Ten s and d bosons between the U(5), O(6) and SU(3) limits: the lowest L = 2 level

In the interacting boson model of a nucleus, ten bosons occupy one s and five d states. With n_d the number of d bosons, d̃_m = (−1)^m d_(−m) and T_k = [d† × d̃] coupled to rank k,
H = −Q·Q + 5 T₃·T₃, Q = d†s + s†d̃ − 0.2 (√7/2) T₂,
in units of the quadrupole strength. Bound E, the lowest energy with angular momentum L = 2.

After allowing for any numerical error, bounds are rounded outwards (lower ones down, upper ones up), and gaps come from the printed numbers. In the pair matrices, diagonal elements are rounded down, and the others away from zero.

Q = 0.8 Q′ + 0.2 Q″ mixes generators of O(6) and SU(3), so Q·Q = 0.8 Q′·Q′ + 0.2 Q″·Q″ − 0.28 T₂·T₂. In the labels σ of O(6) and τ of O(5), Q′·Q′ = σ(σ + 4) − τ(τ + 3), while Q″·Q″ = C/2 − 3L(L + 1)/8 with the SU(3) Casimir C = λ² + μ² + λμ + 3λ + 3μ, and T₂·T₂ = [4n_d(n_d + 5) − 4τ(τ + 3) + L(L + 1)]/14. Also T₃·T₃ = τ(τ + 3)/2 − L(L + 1)/10. So at L = 2, H = f − 0.8 σ(σ + 4) − 0.1 C, with f = 0.4 n_d + 0.08 n_d² + 3.22 τ(τ + 3) − 2.43, and E is at least the sum of the parts' minima. This L allows τ = 1, 2, 4, 5, 7, … with n_d = τ, τ + 2, …, and f is least at n_d = 1, τ = 1. With σ ≤ 10 and C ≤ 20·23 (at λ = 20, μ = 0), E ≥ 10.93 − 112 − 46 ≥ −147.07. The first two parts both conserve τ, and together are tridiagonal in n_d, since σ(σ + 4) = 10·14 − P†P with P = d̃·d̃ − s². At τ = 1 the diagonal is (−43.47, −54.83, −52.75, −37.23, −8.27) and the off-diagonal −0.8·(√1008, √1512, √1320, √624), with no eigenvalue below −98.26. Next, τ = 2 has none below −78.66, τ = 4 none below −19.77 and τ = 5 none below 19.55, nor do the remaining τ. So E ≥ −98.26 − 46 ≥ −144.26.

H is also a sum over 45 pairs, once one-body terms are shared among 9 partners. On the pair states (s², d²) of spin 0, (sd, d²) of spin 2 and d² of spin 4, the pair Hamiltonian, rounded so that its lowest eigenvalues can only fall, is [−1.1112, −4.4722; −4.4722, −12.8223], [−1.8967, 0.7484; 0.7484, 9.3477] and 2.2777, with lowest eigenvalues ≥ −14.3348, −1.9463 and 2.2777. So E ≥ 45·(−14.3348) ≥ −645.07. Fixing ⟨L·L⟩ = 6 gives −286.89. That optimum is no state, since its unrounded moments give ⟨|d†s − s†d̃|²⟩ ≈ −97 and ⟨T₃·T₃⟩ ≈ −30.

Squares of one-body operators can't be negative, so they can be subtracted from H first, as can any multiple of L·L − 6, which vanishes in this sector. The best choice, rounded, is O₁†·O₁ + 6.1 T₃·T₃ + 0.267 (L·L − 6), with O₁ = −0.14 d†s + 0.21 s†d̃ + 0.03 (√7/2) T₂. The pair matrices become [−1.0973, −4.3407; −4.3407, 5.2303], [−3.0677, 0.7445; 0.7445, −1.0379] and −3.3075, with lowest eigenvalues ≥ −3.3049, −3.3115 and −3.3075. So E ≥ 45·(−3.3115) ≥ −149.02. Unrounded, the bound is −148.88. Reoptimized, it falls to −149.09 without the squares of rank 2 and −218.98 without T₃·T₃, while any other one kind can be left out to these digits.

The lowest L = 2 states of the three symmetry limits, and diagonalization (189 states), give upper bounds. The relaxations' moments are uncertified.
source | bound on E | ⟨n_d⟩ | ⟨n_d²⟩ | ⟨Q·Q⟩ | ⟨T₃·T₃⟩
U(5) vibrator | ≤ −57.06 | 1.00 | 1.00 | 64.07 | 1.40
O(6) γ-soft rotor | ≤ −129.79 | 4.27 | 20.96 | 136.80 | 1.40
SU(3) rotor | ≤ −99.09 | 6.37 | 42.96 | 131.64 | 6.51
diagonalization | ≤ −132.99 | 4.44 | 22.48 | 141.91 | 1.78
with squares (40 ms) | ≥ −148.88 | 4.54 | 25.63 | 148.87 | 0.00
pairs and L·L (20 ms) | ≥ −286.89 | 7.60 | 76.03 | 139.33 | −29.51
So −144.26 ≤ E ≤ −132.99, with the lower bound from the tridiagonal matrices. Relative to the quadrupole energy 141.91, the gaps are 9.9% for the separate Casimirs, 7.9% for the tridiagonal bound, 108% for pairs with ⟨L·L⟩ fixed and 11% with squares. Those last two fix only the mean of L·L, and mixing 1/70 of the true L = 20 level into the L = 0 one meets that at the energy (1/70)·102.50 + (69/70)·(−142.92) ≈ −139.41, which no positivity condition could exclude.

Two lower bounds and the upper bound, for even L up to 8:
L | tridiagonal | with squares | E ≤
0 | −154.89 | −150.47 | −142.92
2 | −144.26 | −148.88 | −132.99
4 | −130.33 | −145.10 | −119.06
6 | −113.08 | −139.01 | −101.75
8 | −92.50 | −130.09 | −81.36
E(2) − E(0) lies between −1.34 and 17.48, so these bounds don't order the two.